Cutting a ring of 10 sites into fragments: lower bounds in the attractive Hubbard model

The 10 sites have one orbital each, and the 10 bonds are 1–2–…–10 and 1–10. The Hamiltonian is H = −t Σ hᵢⱼ + U Σ nᵢ↑nᵢ↓, where hᵢⱼ = Σσ (c†ᵢσ cⱼσ + h.c.) hops along a bond. Here t = 1 and U = −6, so energies are in units of t.

We bound E₀, the lowest energy of this finite lattice model with 10 electrons, using interacting pieces of at most four sites.

Bounds are rounded outwards (lower ones down, upper ones up, after a tiny safety margin that can shift even round values). Gaps and percentages come from the printed numbers.

From above, the best determinant found gives −33.240 and a Lanczos vector of spin 0 over 63,504 determinants gives E₀ ≤ −34.254, with a hopping energy of −7.81. For a lower bound, put xᵢ = nᵢ − 1 and qᵢ = xᵢ²/2. Since Σxᵢ = 0, the on-site terms equal −6Σqᵢ. If H is cut into pieces, E₀ is at least the sum of their lowest eigenvalues, each taken over all electron numbers N and spins S (Anderson's bound).

Start with the bonds. Each term is shared equally among those of the 10 pieces that contain it. Like pieces share a row.

piece | how many | N, S | energy ≥
−h₁₂ − 3(q₁ + q₂) | 10 | 2, 0 | −4.001

So E₀ ≥ −10×4.001 = −40.010.

The next table tunes the shares, then adds a free-electron piece that spans the whole graph (its minimum is −Σ|one-electron levels|), and then lets overlapping pieces trade terms Sᵢ·Sⱼ, xᵢxⱼ and longer hops that cancel in the sum.

pieces | how many | sites in each | equal | tuned | free piece | trades | gap/hopping energy | seconds
bonds | 10 | 2 | −40.01 | −40.01 | −39.38 | −39.38 | 66% | 0.04
stars (a site and its neighbours) | 10 | 3 | −36.19 | −35.36 | −35.36 | −35.36 | 14% | 0.1
connected sets of four | 10 | 4 | −35.99 | −34.92 | −34.92 | −34.91 | 8.4% | 0.2

For the connected sets of four, the three steps remove 62%, 0% and 1% of the equal shares' gap.

Here is a whole certificate on the connected sets of four, with the shares from the column “tuned” rounded. Copies are images under the symmetries of H. A piece's slack is its mean in the symmetry-averaged trial state less its bound.

piece | copies | N, S | energy ≥ | slack
−0.25(h₁₂ + h₃₄) − 0.5h₂₃ − 0.2(q₁ + q₄) − 2.8(q₂ + q₃) | 10 | 4, 0 | −3.492 | 0.067

So E₀ ≥ −10×3.492 = −34.920. The best entry in the table of all the cuts gives −34.91 ≤ E₀ ≤ −34.254.